An undecomino in the magnetic field B = 1.5

· ■ · · ·
· ■ ■ ■ ■
■ ■ ■ · ·
■ ■ ■ · ·

These unit squares have the origin at the picture's lower left corner. Bound the lowest eigenvalue λ₁ of the continuum (−i∇ − A)², with curl A = B and hard walls.

Bounds, including that on |A|, are rounded outwards (lower ones down, upper ones up). Percentages come from the printed bounds.

The flux is 1.5×11/2π = 2.63 quanta. Take A = B(0.1x − 0.5y + 0.9, 0.5x − 0.1y − 1).

hull corner | A/B | squared
(0, 0) | (0.9, −1) | 1.81
(3, 0) | (1.2, 0.5) | 1.69
(5, 2) | (0.4, 1.3) | 1.85
(5, 3) | (−0.1, 1.2) | 1.45
(2, 4) | (−0.9, −0.4) | 0.97
(1, 4) | (−1, −0.9) | 1.81
(0, 2) | (−0.1, −1.2) | 1.45

So |A| ≤ 1.37B, and by the triangle inequality no √λₙ moves faster than 1.37 per unit of B. If the bound so carried for level n exceeds Ritz value n − 1, Lehmann–Goerisch restores tight lower bounds below n. Each step thus spends at least one level. At B = 0, where Lehmann–Goerisch starts the chain from Liu's bound on a higher level, 2.6640 ≤ λ₁ ≤ 2.6643. Each row carries one bound to the next field, checks it against the Ritz value below it, and encloses λ₁ there.

at the old B | new B | carried bound | Ritz | λ₁
λ₂₁ ≥ 33.02 | 0.15 | (√33.02 − 0.2055)² ≥ 30.70 | λ₂₀ ≤ 30.35 | 2.666 to 2.667
λ₂₀ ≥ 30.11 | 0.16 | (√30.11 − 0.0137)² ≥ 29.95 | λ₁₉ ≤ 29.67 | 2.666 to 2.668
λ₁₈ ≥ 28.92 | 0.29 | (√28.92 − 0.1781)² ≥ 27.03 | λ₁₇ ≤ 26.72 | 2.673 to 2.675
λ₁₇ ≥ 26.54 | 0.36 | (√26.54 − 0.0959)² ≥ 25.56 | λ₁₆ ≤ 25.38 | 2.679 to 2.680
λ₁₆ ≥ 25.13 | 0.4 | (√25.13 − 0.0548)² ≥ 24.58 | λ₁₅ ≤ 24.41 | 2.682 to 2.684
λ₁₅ ≥ 24.23 | 0.52 | (√24.23 − 0.1644)² ≥ 22.63 | λ₁₄ ≤ 22.44 | 2.695 to 2.697
λ₁₄ ≥ 22.26 | 0.65 | (√22.26 − 0.1781)² ≥ 20.61 | λ₁₃ ≤ 20.52 | 2.713 to 2.715
λ₁₃ ≥ 20.43 | 0.7 | (√20.43 − 0.0685)² ≥ 19.81 | λ₁₂ ≤ 19.70 | 2.721 to 2.722
λ₁₂ ≥ 19.49 | 0.76 | (√19.49 − 0.0822)² ≥ 18.77 | λ₁₁ ≤ 18.70 | 2.731 to 2.733
λ₁₁ ≥ 18.60 | 0.91 | (√18.60 − 0.2055)² ≥ 16.86 | λ₁₀ ≤ 16.77 | 2.761 to 2.762
λ₁₀ ≥ 16.68 | 1.06 | (√16.68 − 0.2055)² ≥ 15.04 | λ₉ ≤ 14.94 | 2.795 to 2.796
λ₉ ≥ 14.88 | 1.1 | (√14.88 − 0.0548)² ≥ 14.46 | λ₈ ≤ 14.32 | 2.805 to 2.807
λ₈ ≥ 14.26 | 1.26 | (√14.26 − 0.2192)² ≥ 12.65 | λ₇ ≤ 12.56 | 2.849 to 2.850
λ₇ ≥ 12.51 | 1.4 | (√12.51 − 0.1918)² ≥ 11.19 | λ₆ ≤ 11.14 | 2.892 to 2.893
λ₅ ≥ 10.82 | 1.5 | (√10.82 − 0.137)² ≥ 9.937 | λ₄ ≤ 9.363 | 2.92580 to 2.92612

After 15 steps with 1376 quintic functions (4.4 s), 2.92580 ≤ λ₁ ≤ 2.92612, a width of 0.12% of the magnetic shift, which is about 2.92612 − 2.6640 = 0.26212. Also 5.048 ≤ λ₂ ≤ 5.050 and 7.213 ≤ λ₃ ≤ 7.215. The Landau bound λ₁ ≥ B reaches 51% of λ₁, and the diamagnetic bound, which is the field-free 2.6640, reaches 91%. Uncertified, the field-free state has the position covariance C ≈ [0.267, 0.071; 0.071, 0.298], so its shift B² det C/tr C ≈ 0.297 in the best linear gauge is 1.13 times the true one.